Lower bounds from smaller clusters, for charges (+2, +1, −1, −1) of masses (∞, 1, 1, 1)

Four point charges move in continuous three-dimensional space, with H = Σ pᵢ²/2mᵢ + Σᵢ<ⱼ qᵢqⱼ/rᵢⱼ and ħ = 1. Particles 1 to 4 have charges +2, +1, −1, −1 and masses ∞, 1, 1, 1. E is the bottom of the spectrum, with identical particles symmetric in space. Labels such as 13 name groups of particles. Bound E by splitting H.

Bounds are rounded outwards (lower ones down, upper ones up). Gaps, and percentages of them, come from the printed numbers.

If H is split into pieces, E is at least the sum of their ground energies. An attraction −g/r with kinetic energy νk²/2, where the momentum k is conjugate to the separation, has the ground energy −g²/(2ν). An isolated pair has ν = 1/mᵢ + 1/mⱼ:
attracting pairs | g | ν | energy alone
13, 14 | 2 | 1 | −2
23, 24 | 1 | 2 | −0.25

Drop the repulsions (12, 34) and divide each particle's kinetic energy equally among its attractions. Rounded down, the pairs get ν₁₃ = ν₁₄ = 0.5; ν₂₃ = ν₂₄ = 1, so E ≥ −½[2 × 4/0.5 + 2 × 1/1] = −9.0000. Better, particle 2 gives 0.5 to 23 and 0.5 to 24; 3 gives all to 13; 4 gives all to 14. Then ν₁₃ = ν₁₄ = 1; ν₂₃ = ν₂₄ = 0.5, and E ≥ −½[2 × 4/1 + 2 × 1/0.5] = −6.0000.

Any combination Σcₙpₙ with cⱼ − cᵢ = 1 (and c₁ = 0) is conjugate to the separation of i and j. A semidefinite program picks
k₁₃ = 0.145p₂ + p₃ + 0.009p₄, ν₁₃ = 0.941
k₁₄ = 0.145p₂ + 0.009p₃ + p₄, ν₁₄ = 0.941
k₂₃ = −0.746p₂ + 0.254p₃ − 0.04p₄, ν₂₃ = 0.862
k₂₄ = −0.746p₂ − 0.04p₃ + 0.254p₄, ν₂₄ = 0.862
To three decimals, Σνk² is 0.999p₂² + 0.998p₃² + 0.998p₄² − 0.001p₃·p₄, and twice the kinetic energy is p₂² + p₃² + p₄². Unrounded, the latter minus the former is positive semidefinite. So E ≥ −½[2 × 4/0.941 + 2 × 1/0.862] ≥ −5.4109.

A triple can also keep part of a repulsion. Each takes a positive part of the kinetic form, which fixes its three ν (rounded here, with their shares of the isolated values; the rest of each is spent in triples that lack that pair). Its energy is at least inf (hφ)/φ for its Hamiltonian h and any φ > 0 (Barta). Here log φ is a polynomial of 255 terms in compactified distances, and Bernstein expansions verify the infimum. With optimized shares:
134: potential −1.54/r₁₃ − 1.54/r₁₄ + 1/r₃₄, with ν₁₃ = 0.7297 (73%), ν₁₄ = 0.7297 (73%), ν₃₄ = 1.4034 (70%). Its pair 13 alone would have −1.625, and the triple is above −2.14055.
123 (and likewise 124): potential −0.46/r₁₃ − 1/r₂₃ + 1/r₁₂, with ν₁₃ = 0.2696 (27%), ν₂₃ = 1.2751 (64%), ν₁₂ = 0.3856 (39%). Its pair 13 alone would have −0.3924, and the triple is above −0.39769.
No attraction goes to 234. So E ≥ −2.14055 − 2 × 0.39769 ≥ −2.9360.

From above, the separately calculated fragments 134 + 2 give E ≤ −2.9037, which 200 correlated Gaussians don't improve. Relative to that energy:
pieces | E ≥ | gap | seconds
pairs, equal shares | −9.0000 | 210% | –
pairs, tuned shares | −6.0000 | 107% | –
pairs, mixed momenta | −5.4109 | 86% | 0.03
triples | −2.9360 | 1.1% | 37
Thus −2.9360 ≤ E ≤ −2.9037, from the row for triples. Triples close 99% of the gap that pairs leave.

The rest is uncertified. The triples' own trial energies add up to −2.9199, so up to about 50% of their gap comes from bounding them, and the rest from the splitting. With the repulsions dropped, the best triples would give about −5.29. The last column is the loss, relative to |E|, of the best splitting without that triple and its copies.
triple | loss without it
134 | 37%
123 (×2) | 43%